Free energy of the three-state Potts antiferromagnet on a two-dimensional net with coordination 4 and 6

The infinite net has sites A and B in each cell (x,y). The bonds are A–A(0,1), A–B, A–B(0,−1), A–B(−1,−1), A–B(−1,1) and their translates, where a bare letter means cell 0. Each site has one of the colours a, b, c, and δᵢⱼ is 1 for equal colours and 0 otherwise. The Boltzmann weight has a factor (1/2)^δᵢⱼ for each bond. Z sums these weights on a box of N sites with free boundaries. Bound p = lim (ln Z)/N, which is −βf per site.

Bounds are rounded outwards (lower ones down, upper ones up). Gaps and percentages come from the printed numbers.

The best product state found is uniform. By Gibbs–Bogoliubov, p is at least any state's entropy plus its mean log weight, here ln 3 + (5/6) ln(1/2), so p ≥ 0.5209.

Order the sites by y, then x, then letter, and write the weight as a product of one factor W per site, which depends on that site and on a few earlier ones, its shield. Summing over the last site turns its W into a number R(shield), and so on backwards, so each site multiplies Z by between min R and max R. Moving a positive factor from some sites in one W to their translates in another leaves p unchanged, and can make R more even. Each site is numbered 0, and its shield 1, 2, … is the first k of its list, but always includes those before the semicolon, with which it interacts.
A: B(0,−1), A(0,−1), B(−1,−1); B(−1,0), A(1,−1), A(−1,0), B(−2,0), B(1,−1)
B: A, A(1,−1); B(−1,0), B(1,−1), A(2,−1), B(0,−1), B(2,−1), A(−1,0)
Shield states are listed up to permuting the colours.

With nothing moved, only the sites that interact with site 0 matter.
A: W = (1/2)^(δ₀₁ + δ₀₂ + δ₀₃), so R(aaa) = 1/8 + 2 = 17/8, R(aab) = R(aba) = R(abb) = 1/4 + 1/2 + 1 = 7/4, R(abc) = 3×1/2 = 3/2.
B: W = (1/2)^(δ₀₁ + δ₀₂), so R(aa) = 1/4 + 2 = 9/4, R(ab) = 2×1/2 + 1 = 2.
Hence 3/2 × 2 ≤ e^(2p) ≤ 17/8 × 9/4, and 0.549 ≤ p ≤ 0.783.

At k = 2, move factors from 1,2 of A to 0,1 of B.
A: W = (1/2)^(δ₀₁ + δ₀₂ + δ₀₃) · (5/6)^δ₁₂, so R(aaa) = 5/48 + 2×5/6 = 85/48, R(aab) = 5/24 + 5/12 + 5/6 = 35/24, R(aba) = R(abb) = 1/4 + 1/2 + 1 = 7/4, R(abc) = 3×1/2 = 3/2.
B: W = (1/2)^(δ₀₁ + δ₀₂) · (6/5)^δ₀₁, so R(aa) = 3/10 + 2 = 23/10, R(ab) = 3/5 + 1/2 + 1 = 21/10.
Hence 35/24 × 21/10 ≤ e^(2p) ≤ 85/48 × 23/10, and 0.559 ≤ p ≤ 0.703.

At k = 4, move factors from 2,3 of A to 0,4 of A; 1,2 of A to 0,1 of B and 1,3 of A to 0,3 of B.
A: W = (1/2)^(δ₀₁ + δ₀₂ + δ₀₃) · (10/9)^(δ₀₄ − δ₁₂ − δ₁₃ − δ₂₃), so R(aaaa) = 0.101 + 2×0.729 = 1.559, R(aaab) = 0.091 + 0.810 + 0.729 = 1.630, R(aaba) = R(abaa) = R(abbb) = 0.250 + 0.450 + 0.900 = 1.600, R(aabb) = R(abab) = R(abba) = 0.225 + 0.500 + 0.900 = 1.625, R(aabc) = R(abac) = R(abbc) = 0.225 + 0.450 + 1 = 1.675, R(abca) = R(abcb) = R(abcc) = 0.556 + 2×0.500 = 1.556.
B: W = (1/2)^(δ₀₁ + δ₀₂) · (10/9)^(δ₀₁ + δ₀₃), so R(aaaa) = R(aaab) = 25/81 + 2 = 187/81, R(aaba) = R(aabb) = R(aabc) = 5/18 + 10/9 + 1 = 43/18, R(abaa) = R(abab) = R(abac) = 50/81 + 1/2 + 1 = 343/162, R(abba) = R(abbb) = R(abbc) = 2×5/9 + 1 = 19/9, R(abca) = R(abcb) = R(abcc) = 5/9 + 1/2 + 10/9 = 13/6.
Hence, rounding outwards, 1.555 × 19/9 ≤ e^(2p) ≤ 1.675 × 43/18, and 0.594 ≤ p ≤ 0.694.

At k = 5, move factors from 1,5 of A to 4,0 of A; 2,3 of A to 0,4 of A; 1,2 of A to 0,1 of B; 1,3 of A to 0,3 of B; 1,2 of B to 0,5 of A and 1,3 of B to 0,4 of A.
A: W = (1/2)^(δ₀₁ + δ₀₂ + δ₀₃) · (28/29)^(δ₀₄ − δ₁₅) · (9/8)^(δ₀₄ − δ₂₃) · (17/19)^(δ₁₂ + δ₁₃) · (11/10)^δ₀₅ · (37/38)^δ₀₄. The 41 sums run from R(abcab) = 0.529 + 0.550 + 0.500 = 1.579 to R(aabcc) = 0.224 + 0.447 + 1.041 = 1.712.
B: W = (1/2)^(δ₀₁ + δ₀₂) · (19/17)^(δ₀₁ + δ₀₃) · (10/11)^δ₁₂ · (38/37)^δ₁₃. The 41 sums run from R(abbaa) = 2×0.559 + 1 = 2.118 to R(abaaa) = 0.641 + 0.514 + 1.027 = 2.182.
Hence, rounding outwards, 1.578 × 2.117 ≤ e^(2p) ≤ 1.712 × 2.182, and 0.603 ≤ p ≤ 0.659.

Next, arbitrary moved factors are optimized for each side separately, the lower one by a local search. The upper bound is then the Markov entropy decomposition, which replaces the entropy per site by that of a site given its shield. Gaps are relative to Δ = p − 0.5210, the gain over uniformly random states, which is 0.114 at the midpoint of the best bounds.
k | shield states | p ≥ | p ≤ | gap/Δ | time
2 | 7 | 0.569 | 0.698 | 113% | 0.07 s
3 | 10 | 0.589 | 0.698 | 96% | 0.07 s
4 | 28 | 0.604 | 0.673 | 61% | 0.09 s
5 | 82 | 0.625 | 0.645 | 18% | 0.1 s
6 | 244 | 0.627 | 0.641 | 12% | 0.2 s
7 | 730 | 0.6333 | 0.6374 | 3.6% | 0.4 s
8 | 2,188 | 0.6342 | 0.6362 | 1.8% | 4 s

Adding A(1,−1) for A and A(2,−1) for B at k = 5 divides the gap by 3.5, while adding B(−1,0) for B at k = 3 removes 16% of it. The Bethe approximation, 0.6428, lies 5.8% of Δ above the best upper bound. At k = 6, the upper bound is 0.783 with nothing moved, no better with one-site factors, 0.650 with pairs and 0.641 with triples, as with all factors.

The local distribution that attains the k = 8 upper bound has, uncertified, ⟨δᵢⱼ⟩ = 0.209, against 0.333 in the product state. With the weight (1/2)^(δᵢⱼ) changed to w^(δᵢⱼ), the bounds on p are these.
w | product state ≥ | k = 6 ≥ | k = 6 ≤
1/5 | 0.110 | 0.220 | 0.308
1/3 | 0.231 | 0.424 | 0.464
2/5 | 0.335 | 0.510 | 0.537
1/2 | 0.520 | 0.627 | 0.641
3/5 | 0.672 | 0.7339 | 0.7398
2/3 | 0.760 | 0.8004 | 0.8036
4/5 | 0.912 | 0.92542 | 0.92600